The Ising ferromagnet in a field on a three-dimensional net with coordination 3 and 5, from its Lee–Yang zeros

The infinite net has sites A, B, C and D in each cell (r₁,r₂,r₃). The bonds are A–A(1,0,0), A–B, A–C, A–D(0,0,−1), B–B(1,0,0), B–C(0,−1,0), B–D, C–D and their translates, where a bare letter means cell 0. Relative to all spins up, each bond of unlike spins has weight u = e^(−2βJ) = 1/2, and each down spin z = e^(−2βh) = 1/2. Bound p = lim (ln Z)/N per site.

Bounds, including that on the zeros' angle, are rounded outwards (lower ones down, upper ones up). Gaps come from the printed numbers.

By Lee and Yang all zeros lie at z = e^(iθ), so p is the mean of g(x) = ½ ln(1/4 + (1/2)x) over x = 2 − 2cos θ in [0, 4], and g's derivatives alternate in sign. The cluster expansion p = Σ bₖzᵏ gives cₖ = ⟨cos kθ⟩ = −k bₖ, and then ⟨x⟩ = 2 − 2c₁, ⟨x²⟩ = 6 − 8c₁ + 2c₂, and so on.

A cell has two sites of coordination 3 and two sites of coordination 5, eight bonds, no triangles and two four-rings. Expanding the density of down spins on Weitz's tree of self-avoiding walks gives, per cell of four sites:
4b₁ = 2u³ + 2u⁵, so c₁ = −5/64
4b₂ = u⁴ + 2u⁶ − u⁸ − 4u¹⁰, so c₂ = −11/256
4b₃ = 4u⁷ + (2/3)u⁹ − 16u¹¹ + (38/3)u¹⁵, so c₃ ≈ −0.01884
4b₄ = (9/2)u⁸ + 12u¹⁰ − 47u¹² − 26u¹⁴ + (195/2)u¹⁶ + 6u¹⁸ − 48u²⁰, so c₄ = −145/8192
4b₅ = 4u⁹ + 32u¹¹ − 70u¹³ − (1128/5)u¹⁵ + 436u¹⁷ + 232u¹⁹ − 570u²¹ − 38u²³ + (1002/5)u²⁵, so c₅ ≈ −0.01438
4b₆ = 3u¹⁰ + (178/3)u¹² − 18u¹⁴ − 882u¹⁶ + (2972/3)u¹⁸ + 2403u²⁰ − 3468u²² − (5119/3)u²⁴ + 3317u²⁶ + 190u²⁸ − (2668/3)u³⁰, so c₆ ≈ −0.01208
The next cₖ are about −0.0107, −0.00963, −0.00862, −0.00778.

For k = 0, 1, …, the moments mₖ = ⟨xᵏ⟩ begin 1, 69/32, 837/128, 716499/32768, 156897/2048, then about 275.871. The means of (4 − x)xᵏ begin 59/32, 267/128, 140589/32768, 88911/8192, then about 30.5687. These means, and the rules and series below, use the unrounded cₖ.

A Gauss, Radau or Lobatto rule replaces the spectrum by a few weighted nodes with the same moments up to order K, fixing none, one or both ends of x's range as nodes. The others are the roots of a polynomial that is orthogonal under the weight which vanishes at those ends. The rule integrates a Hermite interpolant of g, whose remainder has one sign, so rules with a node at 0 give lower bounds and the others upper bounds.
K = 1: Lobatto gives (59/128) g(0) + (69/128) g(4) ≈ −0.3195 + 0.2186, so p ≥ −0.101.
   Gauss gives g(69/32), so p ≤ 0.142.
K = 2: Radau gives (215/744) g(0) + (529/744) g(279/92) ≈ −0.2003 + 0.2022, so p ≥ 0.001.
   Radau gives 0.6427 g(267/236) + 0.3573 g(4) ≈ −0.065 + 0.145, so p ≤ 0.080.
K = 3: Lobatto gives 0.2074 g(0) + 0.5219 g(2.057) + 0.2707 g(4) ≈ −0.144 + 0.064 + 0.110, so p ≥ 0.030.
   Gauss, from the roots of 44032x² − 180960x + 102267, gives 0.4632 g(0.6765) + 0.5368 g(3.433) ≈ −0.123 + 0.182, so p ≤ 0.059.
K = 4: Radau, from the roots of x² − 5.060x + 5.205, gives 0.1600 g(0) + 0.4058 g(1.436) + 0.4342 g(3.624) ≈ −0.111 − 0.007 + 0.157, so p ≥ 0.039.
   Radau, from the roots of x² − 3.108x + 1.189, gives 0.3585 g(0.4468) + 0.4257 g(2.661) + 0.21584 g(4) ≈ −0.134 + 0.097 + 0.088, so p ≤ 0.051.

Gaps are relative to the last row's midpoint, p ≈ 0.0456, and K = 9 is skipped.
K | p ≥ | p ≤ | gap/p
5 | 0.0431 | 0.0479 | 11%
6 | 0.0445 | 0.0466 | 4.6%
7 | 0.04518 | 0.04606 | 1.9%
8 | 0.04543 | 0.04583 | 0.88%
10 | 0.045595 | 0.045675 | 0.18%
These rules and 10 exact moments took 2 s. Up to K = 1 the lower rules don't beat the trivial p ≥ 0. The cluster expansion begins 5/128 + 11/2048 + 1235/1572864 + 145/524288 ≈ 0.04550. Over a range of z, until the bounds grow wide, K = 8 gives:
z | p ≥ | p ≤
1/10 | 0.008034 | 0.008035
1/4 | 0.020992 | 0.020994
1/2 | 0.04543 | 0.04583
3/4 | 0.068 | 0.083

The magnetization is M = ⟨(3/4)/(1/4 + (1/2)x)⟩. That function's derivatives have the opposite signs, so the K = 10 rules swap sides and give 0.8910 ≤ M ≤ 0.8928. The lowest node of the upper rule for p, x = 0.0988, proves that zeros come within 0.316 radians of z = 1.